Bottom of the lowest band, from local energies, in a simple cubic lattice with space group P2₁3

A particle in the infinite continuum has H = −∇² + V, where

V = −0.4 C₁ − 0.2 C₂
C₁ = sin(x + y) + sin(x − y) + cyclic
C₂ = sin(2x + z) + sin(2x − z) + cyclic

Lengths are in units of a/2π and energies of (2πħ/a)²/2m, for a cube of side a. Reciprocal vectors G = (h, j, l) have integer entries, and |G|² = h² + j² + l². Bound the least energy E₀, which is measured from V's mean. “+ cyclic” adds the two images, under x → y → z → x, of all the terms before it in its sum.

Bounds and percentage ranges are rounded outwards (lower limits down, upper ones up). Percentages come from the printed numbers.

Term by term V ≥ −(0.4×6 + 0.2×6) = −3.6, and subdividing the cell proves V ≥ v = −2.09. To improve on E₀ ≥ −2.09, write H = (∇ + ∇S)†·(∇ + ∇S) + ε, with S real and periodic. Here ε = V + ∇²S − |∇S|² is the local energy of exp(−S). The first term is nonnegative and annihilates exp(−S), so min ε ≤ E₀ ≤ max ε (Barta).

Build S from C₁ and C₂. Each symmetrized wave C below has −∇²C = tC, so its coefficient in ∇Cᵢ·∇Cⱼ is that in CᵢCⱼ times (tᵢ + tⱼ − t)/2.

wave | t | size at most
C₁ | 2 | 6
C₂ | 5 | 6
C₃ = cos x cos y cos z | 3 | 1
C₄ = cos 2x + cos 2y + cos 2z | 4 | 3
C₅ = cos(2x + y) − cos(2x − y) + cyclic | 5 | 6
C₆ = sin 2x cos y sin z + cyclic | 6 | 3
C₇ = cos(2x + 2y) + cos(2x − 2y) + cyclic | 8 | 6
C₈ = cos 2x sin 2y sin z + cyclic | 9 | 3
C₉ = cos 3x cos y cos z + cyclic | 11 | 3
C₁₀ = cos(3x + 2z) − cos(3x − 2z) + cyclic | 13 | 6
C₁₁ = sin 3x sin 2y cos z + cyclic | 14 | 3
C₁₂ = cos 4x + cos 4y + cos 4z | 16 | 3
C₁₃ = cos(4x + 2z) + cos(4x − 2z) + cyclic | 20 | 6

C₁² = 3 + 4 C₆ − (1/2) C₇, so |∇C₁|² = 6 − 4 C₆ + C₇
C₁C₂ = 6 C₃ − (3/2) C₅ + 2 C₈ − 2 C₉ − (1/2) C₁₀, so ∇C₁·∇C₂ = 12 C₃ − (3/2) C₅ − 2 C₈ + 4 C₉ + (3/2) C₁₀
C₂² = 3 + C₄ + 4 C₆ + 4 C₁₁ − C₁₂ − (1/2) C₁₃, so |∇C₂|² = 15 + 3 C₄ + 8 C₆ − 8 C₁₁ + 3 C₁₂ + (5/2) C₁₃

For S = s₁C₁ + s₂C₂, ε has mean −6 s₁² − 15 s₂², and its terms include C₁ times −0.4 − 2 s₁ and C₂ times −0.2 − 5 s₂.

The coefficients −0.2 and −0.04 would make ∇²S cancel V. Tuned for a term-by-term estimate, S = −0.17 C₁ − 0.04 C₂ gives
ε = −0.1974 − 0.06 C₁ − 0.1632 C₃ − 0.0048 C₄ + 0.0204 C₅ + 0.1028 C₆ − 0.0289 C₇ + 0.0272 C₈ − 0.0544 C₉ − 0.0204 C₁₀ + 0.0128 C₁₁ − 0.0048 C₁₂ − 0.004 C₁₃.
The waves add up to at most 1.5858 in size, so E₀ ≥ −1.784.

Tuned for the true minimum, S = −0.12 C₁ − 0.043 C₂ gives
ε = −0.114135 − 0.16 C₁ + 0.015 C₂ − 0.12384 C₃ − 0.005547 C₄ + 0.01548 C₅ + 0.042808 C₆ − 0.0144 C₇ + 0.02064 C₈ − 0.04128 C₉ − 0.01548 C₁₀ + 0.014792 C₁₁ − 0.005547 C₁₂ − 0.0046225 C₁₃.
At (0, 0, 0), ε ≈ −0.509, and subdivision proves −0.568 ≤ ε ≤ 0.54 everywhere.

Since min ε is concave in S, it can be maximized numerically, and then proved by subdivision. The listed waves join S in order of their terms' sizes in the last ε above. The shortfall is measured from the upper end of −0.2516 ≤ E₀ ≤ −0.2515, which Ritz's method and a Schur complement give in 542 fully symmetric functions (the ground state is positive, so it has that symmetry).

waves in S | rounded coefficients of C₁, C₂ | E₀ ≥ | relative shortfall | time
C₁ and C₂ | −0.12, −0.042 | −0.561 | 123% | 0.3 s
+ C₃, C₆ | −0.16, −0.033 | −0.492 | 96% | 0.3 s
+ C₅, C₉, C₁₀ | −0.15, −0.034 | −0.382 | 52% | 0.4 s
+ C₄, C₇, C₈, C₁₁, C₁₂, C₁₃ | −0.18, −0.040 | −0.300 | 19% | 0.6 s
+ 13 more from the previous row's ε | −0.19, −0.040 | −0.279 | 11% | 0.8 s

Add one wave to C₁ and C₂ and optimize again, for six of the eleven others. C₃ with a rounded coefficient of −0.061 gives E₀ ≥ −0.501 (removing 19% of the shortfall), C₆ with −0.023 gives −0.543 (5.8%), C₇ with −0.0056 gives −0.438 (40%) and C₉ with −0.0074 gives −0.498 (20%). C₅ and C₁₀ each remove little or nothing.

Second-order perturbation theory gives −0.4²×3/2 − 0.2²×3/5 ≈ −0.2640, which is provably too low, by 4.9% to 5.0% of |E₀|.